Density-matrix conditions for an 11-site piece of the square lattice in the Hubbard model

The sites, with one orbital each, lie on a square grid:

 1   2
 3   4   5   6
     7       8
     9  10  11

The 12 nearest-neighbour bonds are 1–2, 3–4–5–6, 9–10–11, 1–3, 2–4, 4–7, 6–8, 7–9 and 8–11. The Hamiltonian is H = −t Σ hᵢⱼ + U Σ nᵢ↑nᵢ↓, where hᵢⱼ = Σσ (c†ᵢσ cⱼσ + h.c.) hops along a bond. Here t = 1 and U = 4, so energies are in units of t.

We bound E₀, the lowest energy of this finite lattice model with nine electrons and any spin, by minimizing ⟨H⟩ under conditions that every two-electron density matrix obeys. The dual solutions are verified in interval arithmetic.

Bounds are rounded outwards (lower ones down, upper ones up). Gaps, gains and their percentages come from the printed numbers.

The one-electron levels are ±2.389, ±1.787, ±1.414, ±1.047 and 0 (three times), so nine free electrons leave an open shell, with one in the three orbitals at 0. The best determinant found gives E₀ ≤ −7.063 and a Lanczos vector of spin 1/2 over 152,460 determinants gives E₀ ≤ −8.600, a correlation energy of 1.537.

Averaged over spin rotations and the four permutations of the sites that preserve H, the one- and two-electron density matrices have 1495 distinct entries, which fix ⟨H⟩ and are tied by ⟨Σnᵢ⟩ = 9 and ⟨c†c(Σnᵢ − 9)⟩ = 0. Condition D asks for ⟨A†A⟩ ≥ 0 for every combination A of products cc, which gives blocks of 66 singlet and 55 triplet pairs. Alone, it lets all 36 electron pairs take the ground state of two electrons with the one-body terms divided by 8. That energy is at least −0.5363 for a singlet and −0.5221 for a triplet, so E₀ ≥ 36×(−0.5363) = −19.3068. This puts 7.45 electrons in one orbital.

Q does the same for c†c†, and G for c†c less a constant, with 121 charge and 121 spin operators. T1 and T2 ask for ⟨A†A + AA†⟩ ≥ 0 with A made of ccc or of c†cc, in which three-electron terms cancel. Here their terms lie on at most two sites or on one of the 16 connected triples. Symmetry splits the blocks further.

conditions | largest block | seconds | E₀ ≥ | gap/correlation energy
DQ | 35 | 1.7 | −11.342 | 178%
DG | 59 | 2.6 | −9.478 | 57%
DQG | 59 | 3.3 | −9.292 | 45%
DQG + T1 | 66 | 3.7 | −9.106 | 33%
DQG + T2 terms within a bond | 59 | 3.1 | −9.273 | 44%
DQG + T2 terms on any two sites | 163 | 4.9 | −9.121 | 34%
DQG + T1 + T2 | 205 | 7.7 | −8.898 | 19%
DQG at Sᶻ = ½, without the spin average | 117 | 43 | −9.147 | 36%

The optima found violate the missing conditions by these lowest eigenvalues, for A with a unit vector of coefficients over distinct products of spin orbitals.

optimum | Q (singlet, triplet) | G (charge, spin) | T1 (spin ½, 3/2) | T2 (spin ½, 3/2)
D | −3.3, −3.3 | −9.9, −26 | −2.6, −1.6 | −11, −11
DQ | imposed | −0.38, −0.52 | −0.12, −0.047 | −0.49, −0.47
DG | −0.058, −0.0022 | imposed | −0.064, −0.018 | −0.073, −0.027
DQG | imposed | imposed | −0.036, −0.014 | −0.049, −0.034
DQG + T1 | imposed | imposed | imposed | −0.029, −0.029

A most violated T2 operator at the DQG optimum has 5%, 71% and 24% of its weight on one, two and three sites. Of the 0.394 that T1 and T2 gain together, T1 alone brings 47% and T2 within bonds 5%. Taking one block out of DQG lowers its unrounded bound by 0.707 for D's singlets, 0.451 for G's spin block, 0.186 for Q's singlets, 0.114 for G's charge block and 0.033 for D's triplets, and by under 0.001 for Q's triplets. Some of the uncertified optimal moments compare with the symmetry-averaged trial state's as follows.

moment | DQ | DQG | all five | trial state
⟨n₁⟩ | 0.800 | 0.830 | 0.844 | 0.878
⟨n₂⟩ | 0.836 | 0.799 | 0.833 | 0.952
⟨n₄⟩ | 0.816 | 0.813 | 0.799 | 0.761
⟨n₅⟩ | 0.815 | 0.821 | 0.810 | 0.778
⟨n₆⟩ | 0.818 | 0.829 | 0.822 | 0.792
⟨n₁↑n₁↓⟩ | 0.018 | 0.041 | 0.052 | 0.066
⟨n₂↑n₂↓⟩ | 0.009 | 0.028 | 0.043 | 0.068
⟨n₄↑n₄↓⟩ | 0.016 | 0.060 | 0.075 | 0.078
⟨n₅↑n₅↓⟩ | 0.014 | 0.043 | 0.054 | 0.057
⟨n₆↑n₆↓⟩ | 0.016 | 0.051 | 0.062 | 0.064
⟨h₁₂⟩ | 1.061 | 0.952 | 0.926 | 0.936
⟨h₂₄⟩ | 0.663 | 0.679 | 0.697 | 0.655
⟨h₄₅⟩ | 0.914 | 0.886 | 0.911 | 0.900
⟨h₅₆⟩ | 1.171 | 1.060 | 1.089 | 1.124
⟨h₆₈⟩ | 1.064 | 1.012 | 1.021 | 1.020
⟨S₁·S₂⟩ | −0.513 | −0.255 | −0.248 | −0.289
⟨S₂·S₄⟩ | −0.195 | −0.127 | −0.119 | −0.089
⟨S₄·S₅⟩ | −0.357 | −0.177 | −0.161 | −0.135
⟨S₅·S₆⟩ | −0.577 | −0.277 | −0.265 | −0.259
natural occupation 4 | 1.901 | 1.713 | 1.712 | 1.742
natural occupation 5 | 0.634 | 0.589 | 0.698 | 1.000
natural occupation 6 | 0.203 | 0.346 | 0.298 | 0.204

As the electron number N varies, the first three rungs give these lower bounds.

N | best determinant | trial spin | E₀ ≤ | DQ | DG | DQG | last gap/correlation energy
5 | −7.808 | 1/2 | −8.496 | −9.141 | −8.634 | −8.616 | 17%
6 | −8.140 | 0 | −9.111 | −10.200 | −9.376 | −9.324 | 22%
7 | −8.114 | 1/2 | −9.395 | −10.995 | −9.810 | −9.716 | 25%
8 | −7.709 | 0 | −9.366 | −11.537 | −9.880 | −9.732 | 22%
9 | −7.063 | 1/2 | −8.600 | −11.342 | −9.478 | −9.292 | 45%
10 | −6.258 | 0 | −7.529 | −10.618 | −8.555 | −8.384 | 67%
11 | −5.427 | 1/2 | −6.413 | −9.311 | −7.015 | −6.938 | 53%